Magnetization steps of spins 1/2 on an open chain of 11

All 11 sites have spin s = 1/2. H = Σ J Sᵢ·Sⱼ over 10 bonds:
J = 1 on 1–2, 2–3, 3–4, 4–5, 5–6, 6–7, 7–8, 8–9, 9–10, 10–11
Bound the lowest energy E(S) of each total spin. With M the total Sᶻ, which M are provably the ground state's in H − hM?

Bounds on E(S) are rounded outwards (lower ones down, upper ones up), and the largest ε is rounded up. Gaps, steps and percentages come from the printed numbers.

The polarized state has E(11/2) = 10×0.25 = 2.5. A magnon Σ uᵢS⁻ᵢ lowers this by ε if εuᵢ = Σⱼ J sⱼ(uᵢ − uⱼ). Here Σⱼ J sⱼ is 0.5 on {1,11} and 1 on {2…10}, which leads to ε(ε⁵ − (9/2)ε⁴ + 7ε³ − (35/8)ε² + (15/16)ε − 1/32)(ε⁵ − (11/2)ε⁴ + 11ε³ − (77/8)ε² + (55/16)ε − 11/32) = 0. The largest ε is just under 1.9595. Magnons are bosons whose hard cores and SᶻSᶻ repulsion (J > 0) only raise the energy, so E(11/2 − k) ≥ 2.5 − 1.9595k, and ε is the saturation field.

For S = 5/2, split H − 2M into solvable pieces, whose minima add up to a lower bound. S(A) sums the spins on the sites A, and a ⊗ b → c gives the sizes of two spins and of their sum. M′ is a piece's own M:
  S₁·S₂ − M′ is least at 1/2 ⊗ 1/2 → 0: −0.75 − 1×0 = −0.75; likewise S₁₀·S₁₁
  S₂·S₃ − M′ is least at 1/2 ⊗ 1/2 → 0: −0.75 − 1×0 = −0.75; likewise S₉·S₁₀
  S₃·S₄ − M′ is least at 1/2 ⊗ 1/2 → 0: −0.75 − 1×0 = −0.75; likewise S₈·S₉
  S₄·S₅ − M′ is least at 1/2 ⊗ 1/2 → 0: −0.75 − 1×0 = −0.75; likewise S₇·S₈
  S₅·S₆ − M′ is least at 1/2 ⊗ 1/2 → 0: −0.75 − 1×0 = −0.75; likewise S₆·S₇
The pieces' fields total 1 on 1, 11; 2×1 = 2 on 2…10. The field missing on single spins costs at most 2×1×(1/2) = 1. The sum is −2×0.75 − 2×0.75 − 2×0.75 − 2×0.75 − 2×0.75 − 1 = −8.5, so at M = S, E(S) ≥ −8.5 + 2S.

A moment bound minimizes ⟨H⟩ requiring only ⟨O†O⟩ ≥ 0 for spin polynomials O of a given degree (at degree 3, scalars and vectors on connected sites), and that S² acts as S(S+1) in the moments used. From degree 2 it also uses two facts about a sector's lowest state: ⟨[H, Sᵢ·Sⱼ×Sₖ]⟩ = 0, and ⟨[O, [H, O]]⟩ ≥ 0 for O = Σ c Sᵢ·Sⱼ. At S = 5/2 the sizes are 30 (<0.1 s), 540 (0.6 s) and 708 (0.7 s) moments. Certified bounds on E(S), with the pieces retuned for each S:
S | multiplets | magnons ≥ | pieces ≥ | degree 1 ≥ | degree 2 ≥ | degree 3 ≥ | trial ≤
9/2 | 10 | 0.540 | 0.500 | −3.725 | 0.540 | 0.540 | 0.541
7/2 | 44 | −1.419 | −1.500 | −5.184 | −1.329 | −1.300 | −1.281
5/2 | 110 | −3.379 | −3.500 | −6.294 | −2.915 | −2.871 | −2.845
3/2 | 165 | −5.338 | −5.000 | −7.061 | −4.058 | −4.023 | −4.010
1/2 | 132 | −7.298 | −5.000 | −7.501 | −4.633 | −4.633 | −4.632

Relative to the spectrum's width, about 2.5 + 4.632 = 7.132, the worst gaps to the trial energies are 37% for magnons (at S = 1/2), 14% for pieces (at S = 3/2), 60% for degree 1 (at S = 9/2), 0.98% for degree 2 (at S = 5/2) and 0.36% for degree 3 (at S = 5/2).

M = S is lowest wherever its trial energy − hS is below the lower bound − hS′ of every other spin S′. That proves these steps below saturation:
  M = 1/2 between h = 0 and −4.023 + 4.632 = 0.609
  M = 3/2 between h = −4.01 + 4.633 = 0.623 and −2.871 + 4.01 = 1.139
  M = 5/2 between h = −2.845 + 4.023 = 1.178 and −1.3 + 2.845 = 1.545
  M = 7/2 between h = −1.281 + 2.871 = 1.59 and 0.54 + 1.281 = 1.821
  M = 9/2 between h = 0.541 + 1.3 = 1.841 and 2.5 − 0.541 = 1.959
The widest of these, at 1/11 of the full M, spans 31% of the saturation field. The graph is bipartite, so Lieb–Mattis gives S = 1/2 at h = 0 without any numerics.